Is there a gap in a four-state chain with the moves 02 ↔ 11, 03 ↔ 21 and 23 ↔ 32?

Each site of an infinite chain has the states |0⟩, |1⟩, |2⟩, |3⟩, and H = Σhᵢ, where hᵢ acts on 2 consecutive sites as P₁ + P₂ + P₃ + 2P₄, with orthogonal projectors on
P₁: 2|02⟩ − 3|11⟩
P₂: |03⟩ − 3|21⟩
P₃: 3|23⟩ − 2|32⟩
P₄: the span of |13⟩, |30⟩
Bound Δ, the infimum of the positive spectrum over all finite defects and domain walls between zero-energy states.

All bounds are rounded outwards (lower ones down, upper ones up).

The moves conserve the count N(1) + 2N(2) + 3N(3). Up to period 3, the repeating patterns on which no term acts are 0, 2, 3, 01, 001 and 012.

Upper bounds. H maps a finite defect in such patterns only to other shapes and positions of it, and any positive level among these is at least Δ (z is the Bloch phase per step, tried at ±1). A search of hundreds of defects for low levels gave these examples:
- …222 3 222… only hops, in steps of 1. On it 13H = 13 − 6z − 6z⁻¹. At z = 1 this is 1/13.
- …222 0 333… and …222 1 333… form a closed class, which stays in place. On it 10H = [[1,−3], [−3,29]]. Here the lowest level is (15 − √205)/10 ≤ 0.06822.
- …000 31222 000… belongs to a closed class of 13 shapes, which stays in place. Here the lowest level is at most 0.009156.
- …000 20 222… reaches more than 1000 shapes. Keeping 3, 10, 40, 200, 1000 of them, always adding the narrowest neighbour (widths up to 3, 6, 21, 101, 501), and minimizing ⟨H²⟩/⟨H⟩, which ignores zero modes, gives Δ ≤ 0.671, 0.0163, 0.00884, 0.00884, 0.00884.

On 3 sites, h₁+h₂ splits the strings on which it acts into connected classes. Those with the lowest nonzero levels are:
003 021 102 111: [[13,−39,0,0], [−39,157,0,−60], [0,0,40,−60], [0,−60,−60,180]]/130, characteristic polynomial x(x − 1)(845x² − 1690x + 206), eigenvalues 0, (65 − 3√355)/65, 1, (65 + 3√355)/65
023 032 113 212: [[130,−60,−60,0], [−60,53,0,−39], [−60,0,350,0], [0,−39,0,117]]/130, characteristic polynomial 845x⁴ − 4225x³ + 6229x² − 2957x + 144, eigenvalues 0.0548, 0.894, 1.24, 2.82
031 202 211: [[13,0,−39], [0,40,−60], [−39,−60,207]]/130, characteristic polynomial x(130x² − 260x + 49), eigenvalues 0, 0.211, 1.79
033 213: [[1,−3], [−3,29]]/10, characteristic polynomial 5x² − 15x + 1, eigenvalues (15 − √205)/10, (15 + √205)/10
223 232 322 (and 1 more with this spectrum): [[9,−6,0], [−6,13,−6], [0,−6,4]]/13, eigenvalues 0, 7/13, 19/13
230 320: [[35,−6], [−6,4]]/13, characteristic polynomial 13x² − 39x + 8, eigenvalues (39 − √1105)/26, (39 + √1105)/26
231 303 321: [[90,0,−60], [0,273,−39], [−60,−39,157]]/130, characteristic polynomial 65x³ − 260x² + 294x − 81, eigenvalues 0.407, 1.39, 2.21

Lower bounds. Let εₘ be the least nonzero level of m consecutive terms with open ends. Terms more than 1 apart commute, so their products are ≥ 0, and ‖h‖ ≤ 2. Squaring the block and adding its translates, as Knabe did, then gives Δ ≥ (mεₘ − 2)/(m − 1), which no length below makes positive. A semidefinite program also looks for a γ for which H² − γH splits into positive m-term pieces and positive distant products, so Δ ≥ γ.
m | largest matrix | εₘ ≥ | in the class of | unknowns in the program | γ | seconds
2 | 4 | 0.0547 | 023 | 5 | fails (≈ −0.71) | 0.04
3 | 7 | 0.0167 | 0302 | 59 | fails (≈ −0.18) | 0.1
4 | 13 | 0.00867 | 00312 | 436 | fails (≈ −0.040) | 0.6
5 | 24 | 0.00810 | 222230 | 2804 | fails (≈ −0.0034) | 10

So Δ ≤ 0.00884, and none of these lower bounds is positive.